Effective mass along ∇x from the ground state's density, in a simple cubic lattice with space group P4₁32

In the infinite continuum, H = −∇² + (∇²√ρ)/√ρ has ground state √ρ, where

ρ = 1 + 0.2 C₁
C₁ = sin 2x sin y − sin 2x cos z + cyclic

For small k along ∇x the lowest band is φ|k|². Bound φ = m/m*, which is also a mean-field condensate's superfluid fraction at this density. “+ cyclic” adds the two images, under x → y → z → x, of all the terms before it in its sum.

Bounds are rounded outwards (lower ones down, upper ones up). Percentages come from the printed numbers.

For periodic u, the state √ρ exp(iκ(x + u)) has energy κ²J, where J = ⟨ρ|∇(x + u)|²⟩ is a mean over the cell. The best u is exact to order κ², so φ = min J. Subdividing the cell proves 0.15 ≤ ρ ≤ 1.85, so φ ≥ 0.15. By Cauchy–Schwarz, any conserved current also gives a lower bound. A uniform one gives φ ≥ 1/⟨1/ρ⟩ ≥ 0.91, and straight streamlines (Leggett) the mean of each line's harmonic mean, φ ≥ 0.95. At fixed x, ρ averages to 1, so no u(x) improves on φ ≤ 1.

Any u has a residual r = ∇·ρ∇(x + u), and correcting it would lower J by exactly ⟨r (−∇·ρ∇)⁻¹ r⟩. Replacing ρ there by its extremes puts the minimum between J − R/0.15 and J − R/1.85, where R = ⟨r (−∇²)⁻¹ r⟩. These 17 waves are needed, with −∇²f = tf:

wave | t | mean square
f₁ = cos 2x sin y − cos 2x cos z | 5 | 1/2
f₂ = sin x sin 2y + cos x sin 2z | 5 | 1/2
f₃ = cos x cos y − sin x sin z | 2 | 1/2
f₄ = cos 2x cos y sin z | 6 | 1/8
f₅ = cos x sin 2y cos z − sin x sin y sin 2z | 6 | 1/4
f₆ = cos 3x cos y + sin 3x sin z | 10 | 1/2
f₇ = cos x cos 3y + sin x sin 3z | 10 | 1/2
f₈ = cos 2x sin 2y sin 2z | 12 | 1/8
f₉ = cos 3x sin 2y cos z + sin 3x sin y sin 2z | 14 | 1/4
f₁₀ = cos 2x cos 3y sin z − cos 2x cos y sin 3z | 14 | 1/4
f₁₁ = sin x sin 3y sin 2z + cos x sin 2y cos 3z | 14 | 1/4
f₁₂ = sin 4x | 16 | 1/2
f₁₃ = sin 4x sin y cos z | 18 | 1/8
f₁₄ = cos 3x cos 3y − sin 3x sin 3z | 18 | 1/2
f₁₅ = sin x cos 4y sin z − cos x cos y cos 4z | 18 | 1/4
f₁₆ = sin 4x cos 2y − sin 4x cos 2z | 20 | 1/2
f₁₇ = sin 2x cos 4y − sin 2x cos 4z | 20 | 1/2

∇x·∇C₁ = 2 f₁ + f₂. So u = 0 has r = 0.4 f₁ + 0.2 f₂ and R = 0.4²×(1/2)/5 + 0.2²×(1/2)/5 ≈ 0.02000, giving 0.866 ≤ φ ≤ 0.990, which gains nothing from below. Next vary u in f₁ and f₂.

−∇·(C₁∇f₁) = −(1/4) f₃ + 3 f₄ + (3/2) f₅ − (5/4) f₆ + (5/4) f₇ − 6 f₈ + (7/2) f₉ − (7/2) f₁₀ + 4 f₁₂ − 9 f₁₃ + (9/4) f₁₄ − (5/2) f₁₆
−∇·(C₁∇f₂) = −(1/4) f₃ − (5/4) f₆ − (5/4) f₇ − 6 f₈ + (7/2) f₉ − (7/2) f₁₁ + (9/4) f₁₄ − (9/2) f₁₅ + (5/2) f₁₇

With coefficients c₁ and c₂, J = 1 − 0.4 c₁ − 0.2 c₂ + 2.5 c₁² + 2.5 c₂². Near its minimum, u = 0.08 f₁ + 0.04 f₂ has J ≈ 0.98000 and
r = 0.006 f₃ − 0.048 f₄ − 0.024 f₅ + 0.03 f₆ − 0.01 f₇ + 0.144 f₈ − 0.084 f₉ + 0.056 f₁₀ + 0.028 f₁₁ − 0.064 f₁₂ + 0.144 f₁₃ − 0.054 f₁₄ + 0.036 f₁₅ + 0.04 f₁₆ − 0.02 f₁₇.
Then R ≈ 0.000964 (its largest parts being 22% from f₈, 15% from f₁₃ and 13% from f₁₂), so 0.9735 ≤ φ ≤ 0.9795. The best u has the symmetry of ∇x·∇ρ, and all such waves up to a cutoff give:

symmetrized waves in u | J ≤ | φ ≥ | φ ≤ | width/(1 − φ) | time
6 with t ≤ 5 | 0.9800 | 0.9736 | 0.9795 | 28% | 0.8 ms
14 with t ≤ 9 | 0.9800 | 0.9739 | 0.9795 | 26% | 0.7 ms
31 with t ≤ 16 | 0.9793 | 0.9768 | 0.9791 | 11% | 0.7 ms
72 with t ≤ 26 | 0.97891 | 0.97842 | 0.97887 | 2.1% | 5 ms
161 with t ≤ 45 | 0.978812 | 0.978752 | 0.978807 | 0.26% | 3 ms
359 with t ≤ 77 | 0.9787984 | 0.9787926 | 0.9787980 | 0.025% | 29 ms
483 with t ≤ 94 | 0.9787976 | 0.9787951 | 0.9787974 | 0.011% | 42 ms

So 1.0216618 ≤ m*/m ≤ 1.0216643. Second order in ρ − 1 gives 1 − 0.02000, which is provably too high, by about 5.7% of 1 − φ.

Changing the modulation gives:

ρ | second order | certified φ
1 + 0.1 C₁ | 0.9950 | [0.9949, 0.9950]